Weighted Anderson clusters for the spin-½ Heisenberg isosceles triangular tube

Each cell n ∈ ℤ has spins aₙ, bₙ and cₙ of length ½ (ħ = 1), and

H = Σₙ [aₙ·aₙ₊₁ + bₙ·bₙ₊₁ + cₙ·cₙ₊₁ + 0.5 (aₙ·bₙ + bₙ·cₙ) + 0.25 aₙ·cₙ].

Bound the ground-state energy per cell, e, by sharing each coupling among its copies in a finite cluster, equally and then optimally.

Gaps come from the printed, rounded bounds.

If the translates of K add up to H, then e is at least K's lowest level. All bounds are verified and rounded outwards. On the consecutive sites a₁, b₁, c₁, a₂, b₂, c₂ (written a₁…c₂), equal shares give

K = a₁·a₂ + b₁·b₂ + c₁·c₂ + (1/4) (a₁·b₁ + a₂·b₂ + b₁·c₁ + b₂·c₂) + (1/8) (a₁·c₁ + a₂·c₂).

The sectors of K begin at −(23 + 8√3)/16 ≈ −2.304 for total spin 0 (5 multiplets), −1.411 for 1 (9), −0.3125 for 2 (5) and 1.0625 for 3 (1). So e ≥ −2.304.

On a₁…b₃, equal shares give

K = (1/2) (a₁·a₂ + a₂·a₃ + b₁·b₂ + b₂·b₃) + c₁·c₂ + (1/6) (a₁·b₁ + a₂·b₂ + a₃·b₃) + (1/4) (b₁·c₁ + b₂·c₂) + (1/8) (a₁·c₁ + a₂·c₂).

The sectors of K begin at −1.916 for total spin 0 (14 multiplets), −1.771 for 1 (28), −1.065 for 2 (20), −0.174 for 3 (7) and 1.0625 for 4 (1). So e ≥ −1.916.

The lowest multiplet has ⟨a₁·a₂⟩ = −0.504 and ⟨a₂·a₃⟩ = −0.477; ⟨b₁·b₂⟩ = −0.498 and ⟨b₂·b₃⟩ = −0.468; ⟨a₁·b₁⟩ = −0.37, ⟨a₂·b₂⟩ = −0.16 and ⟨a₃·b₃⟩ = −0.42; ⟨a₁·c₁⟩ = 0.011 and ⟨a₂·c₂⟩ = −0.007. To first order, moving part of a positive coupling to a copy with a higher mean raises the level, though the joint optimum need not follow this for every copy. Optimizing and rounding gives

K = 0.5 a₁·a₂ + 0.5 a₂·a₃ + 0.5 b₁·b₂ + 0.5 b₂·b₃ + c₁·c₂ − 0.05 a₁·b₁ + 0.65 a₂·b₂ − 0.1 a₃·b₃ + 0.15 b₁·c₁ + 0.35 b₂·c₂ + 0.1 a₁·c₁ + 0.15 a₂·c₂.

The sectors of K begin at −1.840 for total spin 0, −1.839 for 1, −1.405 for 2, −0.347 for 3 and 1.0625 for 4. So e ≥ −1.840.

Matrix-product states of bond dimension χ give e ≤ −1.119 (χ = 2), −1.328 (χ = 4), −1.428 (χ = 8), −1.446 (χ = 16), −1.455 (χ = 32) and −1.457 (χ = 48). For 11 of the 25 clusters tried, picked by their results, the table has the lower bound with equal shares, that level's total spin, and the bound with optimized shares. A gap is the distance to −1.457 as a fraction of |e| ≈ 1.457.

cluster | spins | states | equal shares | total spin | gap | optimized | gap | time
a₁…c₂ | 6 | 64 | −2.304 | 0 | 58% | −2.304 | 58% | 0.02 s
a₁…a₃ | 7 | 128 | −2.059 | ½ | 41% | −2.058 | 41% | 0.03 s
c₁…a₄ | 8 | 256 | −1.819 | 1 | 25% | −1.819 | 25% | 0.05 s
a₁…c₃ | 9 | 512 | −1.684 | ½ | 16% | −1.613 | 11% | 0.07 s
a₁…a₄ | 10 | 1024 | −1.708 | 0 | 17% | −1.604 | 10% | 0.2 s
b₁…b₄ | 10 | 1024 | −1.680 | 0 | 15% | −1.599 | 9.7% | 0.2 s
c₁…c₄ | 10 | 1024 | −1.708 | 0 | 17% | −1.604 | 10% | 0.2 s
a₁…b₄ | 11 | 2048 | −1.673 | ½ | 15% | −1.595 | 9.5% | 0.4 s
a₁…c₄ | 12 | 4096 | −1.705 | 0 | 17% | −1.591 | 9.2% | 2 s
a₁…a₅ | 13 | 8192 | −1.650 | ½ | 13% | −1.563 | 7.3% | 1 s
a₁…b₅ | 14 | 16384 | −1.643 | 0 | 13% | −1.543 | 5.9% | 5 s

So −1.543 ≤ e ≤ −1.457. The lower bound comes from the row a₁…b₅, whose shares are listed below. Optimized, a₁…c₃ already beats the −1.643 of 14 spins with equal shares. On a₁…b₄ optimizing gains 0.078. With the rest kept equal, reweighting aₙ·aₙ₊₁, bₙ·bₙ₊₁ and cₙ·cₙ₊₁ alone recovers 53% of the unrounded gain; aₙ·bₙ and bₙ·cₙ alone, 13%; aₙ·cₙ alone, 0.6% (separate gains need not add up).

On a₁…b₅, the rounded shares below, listed from left to right, prove e ≥ −1.543. At the optimum, some state of the lowest level gives all copies of a term one mean. The means are uncertified.

term | copies' means at equal shares | new shares | common mean at the optimum | trial state
aₙ·aₙ₊₁ | −0.57, −0.36, −0.40, −0.53 | 0.16, 0.35, 0.34, 0.15 | −0.443 | −0.423
bₙ·bₙ₊₁ | −0.54, −0.36, −0.39, −0.52 | 0.16, 0.35, 0.35, 0.14 | −0.426 | −0.399
cₙ·cₙ₊₁ | −0.64, −0.26, −0.65 | 0.21, 0.5, 0.29 | −0.481 | −0.423
aₙ·bₙ | −0.29, −0.17, −0.30, −0.18, −0.36 | −0.03, 0.18, 0.23, 0.16, −0.04 | −0.227 | −0.229
bₙ·cₙ | −0.18, −0.16, −0.14, −0.15 | 0, 0.18, 0.24, 0.08 | −0.167 | −0.229
aₙ·cₙ | 0.02, 0.001, 0.03, 0.02 | 0.04, 0.05, 0.1, 0.06 | 0.021 | 0.066

Periodic rings have the uncertified energies per cell −1.0273 for 3 cells (above [−1.543, −1.457]), −1.5907 for 4 (below) and −1.3185 for 5 (above).

With coupling J on aₙ·cₙ, the cluster a₁…b₃ has these rounded best shares. The upper bounds use χ ≤ 16.

J | equal-share bound | shares of aₙ·aₙ₊₁ | bₙ·bₙ₊₁ | aₙ·bₙ | bₙ·cₙ | aₙ·cₙ | e ≥ | e ≤
0.125 | −1.918 | 0.5, 0.5 | 0.5, 0.5 | −0.1, 0.7, −0.1 | 0.1, 0.4 | 0.1, 0.025 | −1.848 | −1.458
0.375 | −1.918 | 0.5, 0.5 | 0.5, 0.5 | −0.05, 0.65, −0.1 | 0.15, 0.35 | 0.15, 0.225 | −1.846 | −1.439
0.5 | −1.924 | 0.5, 0.5 | 0.5, 0.5 | 0, 0.6, −0.1 | 0.2, 0.3 | 0.2, 0.3 | −1.849 | −1.444
0.75 | −1.951 | 0.5, 0.5 | 0.5, 0.5 | 0, 0.6, −0.1 | 0.2, 0.3 | 0.2, 0.55 | −1.882 | −1.504